Rotating before bounding: a Kitaev–Γ model on a triangle

Each site has a spin ½ with Pauli matrices X, Y, Z, and a string is a product of these. Enclose the lowest eigenvalue E₀ of
  (a) H = −X₁X₂ − Y₁Y₃ − Z₂Z₃ + Y₁Z₂ + Z₁Y₂ + X₁Z₃ + Z₁X₃ + X₂Y₃ + Y₂X₃
  (b) H = −2Z₁Z₂ − 2X₁X₃ − 2Y₂Y₃ − X₁Y₂ − Y₁X₂ − Y₁Z₃ − Z₁Y₃ − X₂Z₃ − Z₂X₃

Bounds, including intermediate ones, are rounded outwards (lower ones down, upper ones up). Percentages come from the rounded numbers as printed.

(a) A sum Σ aP of mutually anticommuting strings squares to Σ a², so it is at least −√(Σ a²). Splitting the terms into such groups,
  Y₁Z₂ + Z₁X₃ + X₂Y₃ ≥ −√(1 + 1 + 1) = −√3
  Z₁Y₂ − Z₂Z₃ − Y₁Y₃ ≥ −√(1 + 1 + 1) = −√3
  Y₂X₃ + X₁Z₃ ≥ −√(1 + 1) = −√2
  −X₁X₂ ≥ −1
and E₀ ≥ −1 − √2 − 2√3 ≥ −5.8784.

A unitary U = exp(iθG/2) keeps the spectrum but changes this bound, so G and θ can be chosen to improve it. A string P that anticommutes with G becomes U†PU = cP + i·sPG, where c = cos θ and s = sin θ. G = Y₁X₂X₃ with c = 0.6, s = −0.8 sends
  −X₁X₂ → −0.6X₁X₂ − 0.8Z₁X₃, −Y₁Y₃ → −0.6Y₁Y₃ + 0.8X₂Z₃, Y₁Z₂ → 0.6Y₁Z₂ + 0.8Y₂X₃, Z₁X₃ → 0.6Z₁X₃ − 0.8X₁X₂, X₂Y₃ → 0.6X₂Y₃ − 0.8Y₁Z₃, Y₂X₃ → 0.6Y₂X₃ − 0.8Y₁Z₂
and gives H′ = −1.4X₁X₂ − 0.2Z₁X₃ − 0.6Y₁Y₃ + 0.8X₂Z₃ − Z₂Z₃ − 0.2Y₁Z₂ + 1.4Y₂X₃ + Z₁Y₂ + X₁Z₃ + 0.6X₂Y₃ − 0.8Y₁Z₃.
G = X₁Y₂Z₃ with c = 0.6, s = −0.8 sends
  −1.4X₁X₂ → −0.84X₁X₂ − 1.12Z₂Z₃, 0.8X₂Z₃ → 0.48X₂Z₃ + 0.64X₁Z₂, −Z₂Z₃ → −0.6Z₂Z₃ + 0.8X₁X₂, 1.4Y₂X₃ → 0.84Y₂X₃ − 1.12X₁Y₃, Z₁Y₂ → 0.6Z₁Y₂ + 0.8Y₁Z₃, −0.8Y₁Z₃ → −0.48Y₁Z₃ + 0.64Z₁Y₂
and gives H″ = −0.04X₁X₂ − 1.72Z₂Z₃ − 0.2Z₁X₃ − 0.6Y₁Y₃ + 0.48X₂Z₃ + 0.64X₁Z₂ − 0.2Y₁Z₂ + 0.84Y₂X₃ − 1.12X₁Y₃ + 1.24Z₁Y₂ + 0.32Y₁Z₃ + X₁Z₃ + 0.6X₂Y₃.

Grouping again,
  −0.04X₁X₂ ≥ −0.04
  0.64X₁Z₂ − 0.2Y₁Z₂ − 0.2Z₁X₃ + 0.6X₂Y₃ ≥ −0.922
  1.24Z₁Y₂ + 0.48X₂Z₃ − 1.72Z₂Z₃ − 1.12X₁Y₃ − 0.6Y₁Y₃ ≥ −2.519
  0.84Y₂X₃ + X₁Z₃ + 0.32Y₁Z₃ ≥ −1.345
so E₀ ≥ −4.826.

For an upper bound, use the original H and take the state (unnormalized, with Z = 1 on ↑):
  5|↑↑↑⟩ + (−1 − i)|↑↑↓⟩ + (−1 − i)|↑↓↑⟩ − 3i|↑↓↓⟩ + (−3 − 3i)|↓↑↑⟩ + (−2 − i)|↓↑↓⟩ + (2 − i)|↓↓↑⟩ on sites 1, 2 and 3, with ⟨X₁X₂⟩ = ⟨Y₁Y₃⟩ = ⟨Z₂Z₃⟩ = 19/33, ⟨X₁Z₃⟩ = ⟨Y₁Z₂⟩ = ⟨X₂Y₃⟩ = −19/33, ⟨Z₁Y₂⟩ = ⟨Z₁X₃⟩ = ⟨Y₂X₃⟩ = −1/3
This gives ⟨H⟩ = −19/33 − 19/33 − 19/33 − 19/33 − 1/3 − 19/33 − 1/3 − 19/33 − 1/3 = −49/11 ≤ −4.4545.

Hence −4.826 ≤ E₀ ≤ −4.4545, a gap of 8.3% of the trial energy's depth below the spectrum's mean (at 0). Numerically (uncertified) E₀ ≈ −4.4641, so the lower bound has 97% of the slack.

(b) Grouping the terms,
  −2Z₁Z₂ − 2X₁X₃ − 2Y₂Y₃ ≥ −√(4 + 4 + 4) = −2√3
  −X₁Y₂ − Z₂X₃ − Y₁Z₃ ≥ −√(1 + 1 + 1) = −√3
  −X₂Z₃ − Z₁Y₃ ≥ −√(1 + 1) = −√2
  −Y₁X₂ ≥ −1
and E₀ ≥ −1 − √2 − 3√3 ≥ −7.6104.

G = Y₁Z₂X₃ with c = 0.6, s = −0.8 sends
  −2Z₁Z₂ → −1.2Z₁Z₂ + 1.6X₁X₃, −2X₁X₃ → −1.2X₁X₃ − 1.6Z₁Z₂, −Y₁X₂ → −0.6Y₁X₂ + 0.8Y₂X₃, −Y₁Z₃ → −0.6Y₁Z₃ − 0.8Z₂Y₃
and gives H′ = −2.8Z₁Z₂ + 0.4X₁X₃ − 2Y₂Y₃ − X₁Y₂ − 0.6Y₁X₂ + 0.8Y₂X₃ − 0.6Y₁Z₃ − 0.8Z₂Y₃ − Z₁Y₃ − X₂Z₃ − Z₂X₃.
G = X₁X₂Y₃ with c = 0.96, s = 0.28 sends
  0.4X₁X₃ → 0.384X₁X₃ − 0.112X₂Z₃, −2Y₂Y₃ → −1.92Y₂Y₃ − 0.56X₁Z₂, −X₁Y₂ → −0.96X₁Y₂ − 0.28Z₂Y₃, −0.6Y₁X₂ → −0.576Y₁X₂ − 0.168Z₁Y₃, −0.8Z₂Y₃ → −0.768Z₂Y₃ + 0.224X₁Y₂, −Z₁Y₃ → −0.96Z₁Y₃ + 0.28Y₁X₂, −X₂Z₃ → −0.96X₂Z₃ − 0.28X₁X₃
and gives H″ = −2.8Z₁Z₂ + 0.104X₁X₃ − 1.072X₂Z₃ − 1.92Y₂Y₃ − 0.56X₁Z₂ − 0.736X₁Y₂ − 1.048Z₂Y₃ − 0.296Y₁X₂ − 1.128Z₁Y₃ + 0.8Y₂X₃ − 0.6Y₁Z₃ − Z₂X₃.

Grouping again,
  −0.296Y₁X₂ − Z₂X₃ − 1.048Z₂Y₃ ≥ −1.479
  −0.56X₁Z₂ − 2.8Z₁Z₂ + 0.8Y₂X₃ − 0.6Y₁Z₃ − 1.92Y₂Y₃ ≥ −3.584
  −0.736X₁Y₂ − 1.072X₂Z₃ − 1.128Z₁Y₃ ≥ −1.722
  0.104X₁X₃ ≥ −0.104
so E₀ ≥ −6.889.

For an upper bound, use the original H and take the state:
  7|↑↑↑⟩ + (4 + 3i)|↑↑↓⟩ + (3 + i)|↑↓↑⟩ + (−3 + i)|↑↓↓⟩ + (1 + 2i)|↓↑↑⟩ + (2 + i)|↓↑↓⟩ + (−1 + 5i)|↓↓↑⟩ + (1 + i)|↓↓↓⟩ on sites 1, 2 and 3, with ⟨X₁Y₂⟩ = ⟨X₁X₃⟩ = ⟨Y₁X₂⟩ = ⟨Y₁Z₃⟩ = ⟨Z₁Z₂⟩ = ⟨Z₁Y₃⟩ = ⟨X₂Z₃⟩ = ⟨Y₂Y₃⟩ = ⟨Z₂X₃⟩ = 6/11
This gives ⟨H⟩ = −2·(6/11) − 2·(6/11) − 2·(6/11) − 6/11 − 6/11 − 6/11 − 6/11 − 6/11 − 6/11 = −72/11 ≤ −6.5454.

Hence −6.889 ≤ E₀ ≤ −6.5454, a gap of 5.2% of the trial energy's depth below the spectrum's mean (at 0). Numerically E₀ ≈ −6.5678, so the lower bound has 93% of the slack.